Do 3pσ and 3dπ cross in BeLi⁶⁺?

An electron in ℝ³ has H = −½Δ − 4/r_A − 3/r_B in atomic units, with A and B fixed R apart. In ξ = (r_A+r_B)/R and η = (r_B−r_A)/R, the level 3pσ has axial angular momentum m = 0, one node in ξ and one node in η, and 3dπ has m = 1, no node in ξ and one node in η (the names are those of the united atom). Are their energies E(R) ever equal?

Bounds are rounded outwards (lower ones down, upper ones up). The column "apart by at least" and the percentage come from the printed bounds.

3pσ starts from charge 7's 3p as −49/18 − (392/135)R². 2sσ and 3pσ never cross, so at large R they end at −2 (n = 2 on A) and −9/8 (n = 2 on B), 3pσ with parabolic numbers n₁ = 1, n₂ = 0. There it is about −9/8 − 4/R + 4/R².
3dπ starts from charge 7's 3d as −49/18 − (28/135)R². 2pπ and 3dπ never cross, so at large R they end at −2 (n = 2 on A) and −9/8 (n = 2 on B), 3dπ with parabolic numbers n₁ = 0, n₂ = 0. There it is about −9/8 − 4/R.
These series put 3pσ lower at small R and 3dπ lower at large R.

With E = −2p²/R², 2r_Ar_B(H−E) is the sum of X = −∂(ξ²−1)∂ + m²/(ξ²−1) + p²(ξ²−1) − 7Rξ on ξ > 1 and Y = −∂(1−η²)∂ + m²/(1−η²) + p²(1−η²) − Rη on |η| < 1. 3pσ pairs X's second eigenvalue α with Y's second β, and 3dπ the lowest with the second. As α + β grows with p and vanishes at the level, a level is above a trial energy exactly when its α + β > 0 there. On Laguerre and Legendre series, X and Y are diagonal plus a sum of squares. Dropping the squares beyond a cut gives exact floors under α and β, and zeroing the coefficients beyond it gives ceilings.
At R = 1 and p = 1.2, 3pσ has α ≤ −3.0 and β ≤ 2.8, so α + β ≤ −0.2; 3dπ has α ≥ −6.7 and β ≥ 6.8, so α + β ≥ 0.1. So 3pσ < −2(1.2/1)² < 3dπ.
At R = 1.7 and p = 1.98, 3pσ has α ≥ −3.8 and β ≥ 4.0, so α + β ≥ 0.2; 3dπ has α ≤ −8.4 and β ≤ 8.3, so α + β ≤ −0.1. So 3dπ < −2(1.98/1.7)² < 3pσ.
Hence they cross between 1 and 1.7. At 1.7, cuts at N Laguerre and L Legendre terms give:
N | L | 3dπ | 3pσ | apart by at least | time
3 | 3 | [−3.38, −2.74] | [−2.84, −2.62] | overlap | 6 ms
3 | 5 | [−2.763, −2.760] | [−2.649, −2.646] | 0.111 | 5 ms
3 | 7 | [−2.761, −2.760] | [−2.647, −2.646] | 0.113 | 6 ms

Bisecting [1, 1.7], with cuts that enclose each level to 1/30 of their difference before rounding:
R | 3pσ | 3dπ | lower | N, L (each the larger of the two levels')
1.4 | [−2.7966, −2.7965] | [−2.8043, −2.8042] | 3dπ | 3, 6
1.2 | [−2.900, −2.898] | [−2.819, −2.818] | 3pσ | 3, 5
1.3 | [−2.849, −2.847] | [−2.814, −2.812] | 3pσ | 3, 5
1.35 | [−2.823, −2.822] | [−2.809, −2.808] | 3pσ | 3, 6
1.38 | [−2.80681, −2.80679] | [−2.80622, −2.80621] | 3pσ | 4, 6
1.39 | [−2.8017, −2.8016] | [−2.8053, −2.8052] | 3dπ | 3, 6
1.385 | [−2.8043, −2.8042] | [−2.8058, −2.8057] | 3dπ | 3, 6
1.382 | [−2.80578, −2.80577] | [−2.80603, −2.80601] | 3dπ | 4, 7
A crossing lies in [1.38, 1.382], a range of 0.14%. The product RE falls as R grows, by the virial theorem, so the energy there is between 1.382×(−2.8058)/1.38 ≥ −2.8099 and 1.38×(−2.8067)/1.382 ≤ −2.8026, using long cuts for 3pσ's floor at 1.382 and its ceiling at 1.38.

There, uncertified, 3pσ has kinetic energy 2.10, ⟨ξ⟩ = 1.90 and ⟨η⟩ = −0.40 in its eigenfunctions of X and Y, and 3dπ has 2.67, 1.89 and −0.07, so the slopes differ by 0.57/1.38 ≈ 0.41.

Since RE falls, on a stretch [x, y] the difference 3pσ − 3dπ is at least (y × 3pσ's floor at y − x × 3dπ's ceiling at x)/y:
on [2.6, 3], (2.6×2.52 − 3×2.16)/3 ≥ 0.0240;
on [2.31, 2.6], (2.31×2.61 − 2.6×2.28)/2.6 ≥ 0.0388;
on [2.1, 2.31], (2.1×2.67 − 2.31×2.39)/2.31 ≥ 0.0372;
on [1.94, 2.1], (1.94×2.7 − 2.1×2.47)/2.1 ≥ 0.0242;
on [1.82, 1.94], (1.82×2.73 − 1.94×2.54)/1.94 ≥ 0.0211;
on [1.729, 1.82], (1.729×2.75 − 1.82×2.59)/1.82 ≥ 0.0225;
on [1.7, 1.729], (1.7×2.76 − 1.729×2.64)/1.729 ≥ 0.0737.
That excludes a crossing from 1.7 to 3.